Moment hierarchy for the spin-2 Heisenberg model on the bond-decorated body-centred cubic lattice

Spins 2 sit on the infinite body-centred cubic lattice with an extra site on every bond. Its 3D cell has five sites (A, B1 to B4), and B1(0,0,−1) is B1 shifted by (0,0,−1) cells. Each cell's eight bonds are equivalent, with J = 1: A–B1, A–B1(0,0,−1), A–B2, A–B2(1,0,0), A–B3, A–B3(−1,−1,−1), A–B4, A–B4(0,1,0).
H = Σ J Sᵢ·Sⱼ counts each bond once, with ħ = 1. Bound the ground-state energy per site, e.

Bounds and proved ranges are rounded outwards (lower ends down, upper ends up), and a tiny safety margin can shift even round values. Gaps and percentages come from the printed numbers.

Let c be the mean of ⟨S·S⟩ over the bonds. Then e = 1.6 c. Squares give a first bound. Their four-spin terms cancel by S×S = iS, and an unbonded pair is given its extreme S·S.
Let S be A's spin, and L the sum over B1, B1(0,0,−1), B2, B2(1,0,0), B3, B3(−1,−1,−1), B4, B4(0,1,0). For U = −17S − 2L + iS×L and V = 34 + S·L,
  0 ≤ U†·U + V² = 2890 + 165S·L + 10L².
On average S·L = 8c and L² ≤ 272, so 1320c ≥ −5610.
Multiplying by 0.001212 gives e ≥ −6.79932 + R, with the remainder R = 0.00016 c. Since c ≥ −6, R ≥ −0.00096. So e ≥ −6.8003.

Any state bounds e from above. These repeat a unit along the given cell vectors, perhaps with commuting or disjoint gates on top, so that interval arithmetic can evaluate them on the infinite lattice.
optimized unit | repeated by | e ≤
five unentangled spins | (1,0,0) (0,1,0) (0,0,1) | −6.4 + 10⁻⁶
five spins with 8 commuting gates exp(−iθSᶻSᶻ), one a bond, in local axes | (1,0,0) (0,1,0) (0,0,1) | −6.7279
two 5-site clusters | (1,1,0) (1,0,1) (0,1,1) | −6.5725
two 5-site clusters joined by two 2-site gates | (1,1,2) (1,0,0) (0,1,0) | −6.6176

The matrix ⟨P†Q⟩ over any list of operators is positive semidefinite in every state. A ground state averaged over symmetries keeps its energy, so entries can be equated under translations and 48 point operations, and many vanish or coincide by spin symmetries and time reversal. Optimizing over the remaining entries, or moments, is a semidefinite program, whose dual certificate is verified in interval arithmetic. Lists are centred on A and B1, with 1 included, and reach is the sum of an operator's sites' distances from the centre, in bonds. For example, with A, B1, B2 as sites 0 to 2, the matrix's real part, summed over components, includes
P \ Q | S₀ | S₁ | S₂ | iS₀×S₁ | iS₀×S₂
S₀ | 6 | c | c | −c | −c
S₁ | c | 6 | ⟨S₁·S₂⟩ | c | 0
S₂ | c | ⟨S₁·S₂⟩ | 6 | 0 | c
iS₀×S₁ | −c | c | 0 | 36 − c − ⟨(S₀·S₁)²⟩ | 6⟨S₁·S₂⟩ − Re⟨(S₀·S₁)(S₀·S₂)⟩
iS₀×S₂ | −c | 0 | c | 6⟨S₁·S₂⟩ − Re⟨(S₀·S₁)(S₀·S₂)⟩ | 36 − c − ⟨(S₀·S₂)²⟩

rung | operators added (how many at each centre) | moments | e ≥ | relative gap to −6.7279 | seconds
1 | Sᵢ to reach 1 (9+3) | 5 | −9.6001 | 43% | <0.1
2 | Sᵢ to reach 3 (73+31) | 48 | −9.6001 | 43% | <0.1
3 | Sᵢ·Sⱼ on bonds to reach 7 (128+128) | 178 | −9.6001 | 43% | 0.2
4 | Sᵢ×Sⱼ on bonds to reach 5 (72+30) | 288 | −6.9769 | 3.7% | 0.7
5 | rank-2 SᵢSⱼ on bonds to reach 7 (128+128) | 428 | −6.9769 | 3.7% | 1
6 | products of spins two steps apart to reach 2 (108+45) | 992 | −6.7655 | 0.56% | 3
7 | three-spin products to reach 2 (112+4) | 1118 | −6.7635 | 0.53% | 4
8 | Sᵢ·Sⱼ on bonds to reach 9 (280+202); Sᵢ×Sⱼ on bonds to reach 9 (280+202); rank-2 SᵢSⱼ on bonds to reach 9 (280+202); three-spin products to reach 5 (144+228) | 3141 | −6.7610 | 0.49% | 28
Rank 2 is the symmetric traceless part of the tensor product, and pairs two steps apart get all three products. Three-spin products live on connected triples, as Sᵢ(Sⱼ·Sₖ) and Sᵢ·(Sⱼ×Sₖ). The levels of an eight-arm star require 8c ≥ −34, but rungs 1, 2, 3, 4 and 5 have −48.001, −48.001, −48.001, −34.885 and −34.885. Rung 6 has −33.828.

Starting from rung 7's −6.7635, each group of operators is either dropped or extended by one shell, and the extensions' gains were used to choose rung 8:
operators | e ≥ if dropped | next reach (how many) | moments | e ≥ if extended
Sᵢ | −6.7807 | 4 (99+117) | 1267 | −6.7627
Sᵢ·Sⱼ on bonds | −6.7694 | 9 (280+202) | 1365 | −6.7635
Sᵢ×Sⱼ on bonds | −7.0630 | 7 (128+128) | 1118 | −6.7625
rank-2 SᵢSⱼ on bonds | −6.7635 | 9 (280+202) | 1849 | −6.7635
products of spins two steps apart | −6.7690 | 4 (276+213) | 2032 | −6.7622
three-spin products | −6.7655 | 3 (144+60) | 1286 | −6.7618
Dropping Sᵢ×Sⱼ on bonds costs most, 0.2995 or 841% of that rung's gap. Of the extensions that were run, that of three-spin products gains most, 0.0017 or 4.8% of that rung's gap. Adding products of spins two steps apart gained 0.2114 at first, but only 0.0055 of that is lost by dropping them now.

Rung 8 raises the −6.8003 worked out above to −6.7610, with a separate certificate that isn't printed. So −6.7610 ≤ e ≤ −6.7279, which is 0.3279 to 0.3610 below the unentangled state's −6.4. Quantum Monte Carlo on 1080 sites at temperature 1/20 gives an uncertified −6.7599 ± 0.0015. Minimizing and maximizing a mean under rung 7 and e ≤ −6.7279 bounds it too.
symmetry-averaged mean | rung 8, uncertified | proved range
S·S on A–A(1,0,0) (2 steps) | 3.650 | 3.358 to 3.869
S·S on A–B1(1,0,0) (3 steps) | −3.752 | −3.948 to −3.472 (valid, but the solve stopped short)
S·S on A–B1(−1,0,0) (3 steps) | −3.753 | −3.957 to −3.495
S·S on A–A(1,1,0) (4 steps) | 3.598 | 3.048 to 3.937
S·S on A–A(1,−1,0) (4 steps) | 3.599 | 3.067 to 3.974